Three strictly correlated electrons in a dot of 14 squares

In the continuous plane, the density ρ is constant on unit squares, listed with their lowest corners: A (1,0) 0.1, B (0,1) 0.15, C (1,1) 0.15, D (2,1) 0.15, E (3,1) 0.15, F (0,2) 0.2, G (1,2) 0.2, H (2,2) 0.2, J (3,2) 0.2, K (0,3) 0.25, L (1,3) 0.25, M (2,3) 0.3, P (3,3) 0.3, Q (2,4) 0.4. Pairs at distance d repel with w = 1/d. V is the least mean repulsion of any plan, a joint distribution of the 3 positions with density ρ.

Bounds on V are rounded outwards (lower ones down, upper ones up). Gaps come from the printed numbers.

With ∫rρ = (6.25, 8.6) and ∫r²ρ = 44.70, the mean d² of a pair is at most (44.70 − 113.02/3) ≈ 7.03, which would need a fixed centre of mass. As w is falling and convex in d², V ≥ 1.131.

A plan on cell centres becomes a continuous one, with the same distances, when all particles slide together across their cells. This one gives V ≤ 1.287:
probability | cells | d² | repulsion, rounded
0.1 | ALP | 9, 13, 4 | 0.333 + 0.277 + 0.500 = 1.110
0.1 | BHQ | 5, 13, 4 | 0.447 + 0.277 + 0.500 = 1.224
0.05 | BLP | 5, 13, 4 | 0.447 + 0.277 + 0.500 = 1.224
0.05 | CKP | 5, 8, 9 | 0.447 + 0.354 + 0.333 = 1.134
0.1 | CLP | 4, 8, 4 | 0.500 + 0.354 + 0.500 = 1.354
0.15 | DKM | 8, 4, 4 | 0.354 + 0.500 + 0.500 = 1.354
0.1 | EFM | 10, 5, 5 | 0.316 + 0.447 + 0.447 = 1.210
0.05 | EKM | 13, 5, 4 | 0.277 + 0.447 + 0.500 = 1.224
0.1 | FHQ | 4, 8, 4 | 0.500 + 0.354 + 0.500 = 1.354
0.2 | GJQ | 4, 5, 5 | 0.500 + 0.447 + 0.447 = 1.394

For a lower bound, take any plan and round each coordinate up or down at random, independently and without bias, to a mesh of spacing h. That adds a variance of h²/6 on average, so if w″ ≤ κ the repulsion rises by at most κh²/6 for each pair and axis, or κh² in all. Lowering 1/d to (3c² − d²)/(2c³) for d < c makes κ = 2/c³. Whatever the plan, each cell's weight goes equally to its corners, giving node occupations m. So for any potential u on the nodes, the rounded plan costs at least the mesh bound, Σmu + min(repulsion − Σu), minimized over all their configurations. For h = 1 and c = 2.5, with an optimal u rounded:
y = 0, x = 1, 2: m = 0.025, 0.025; u = 0, 0.034
y = 1, x = 0, 1, 2, 3, 4: m = 0.0375, 0.1, 0.1, 0.075, 0.0375; u = 0.075, 0.197, 0.256, 0.2, 0.075
y = 2, x = 0, 1, 2, 3, 4: m = 0.0875, 0.175, 0.175, 0.175, 0.0875; u = 0.197, 0.375, 0.456, 0.378, 0.2
y = 3, x = 0, 1, 2, 3, 4: m = 0.1125, 0.225, 0.2375, 0.25, 0.125; u = 0.246, 0.446, 0.565, 0.456, 0.259
y = 4, x = 0, 1, 2, 3, 4: m = 0.0625, 0.125, 0.2375, 0.25, 0.075; u = 0.19, 0.367, 0.449, 0.378, 0.2
y = 5, x = 2, 3: m = 0.1, 0.1; u = 0.249, 0.2
Rounded down, Σmu is 1.0404 and the minimum is 0.1021, with particles at (0, 1), (2, 3) and (2, 3).

Finer meshes, with upper bounds from sliding plans across cells of side h (the best of which stands for V in gap/V), give
h | nodes | c | mesh bound | κh², rounded up | V ≥ | V ≤ | gap/V | time
1 | 24 | 2.5 | 1.142 | 0.128 | 1.014 | 1.287 | 22% | 0.04 s
1/2 | 75 | 2.2 | 1.197 | 0.047 | 1.150 | 1.252 | 8.2% | 0.1 s
1/3 | 154 | 2.2 | 1.203 | 0.021 | 1.182 | 1.243 | 4.9% | 0.6 s
1/4 | 261 | 2.1 | 1.213 | 0.014 | 1.199 | 1.240 | 3.3% | 3 s
1/6 | 559 | 2 | 1.2224 | 0.0070 | 1.2154 | 1.2372 | 1.8% | 30 s

Averages over the finest plan (uncertified):
one electron in | the others' centre | nearest neighbour
A, around (1.5, 0.5) | (2.3, 3.3) | 2.8
B, around (0.5, 1.5) | (2.7, 3.5) | 2.4
C, around (1.5, 1.5) | (2.5, 3.5) | 2.3
D, around (2.5, 1.5) | (1.8, 3.5) | 2.3
E, around (3.5, 1.5) | (1.7, 3.3) | 2.4
F, around (0.5, 2.5) | (2.8, 3.1) | 2.3
G, around (1.5, 2.5) | (2.7, 3.3) | 2.1
H, around (2.5, 2.5) | (1.5, 3.5) | 2.1
J, around (3.5, 2.5) | (1.6, 3.1) | 2.1
K, around (0.5, 3.5) | (2.6, 2.7) | 2.2
L, around (1.5, 3.5) | (2.5, 2.2) | 2.0
M, around (2.5, 3.5) | (1.8, 2.3) | 2.1
P, around (3.5, 3.5) | (1.4, 2.4) | 2.1
Q, around (2.5, 4.5) | (1.9, 2.3) | 2.1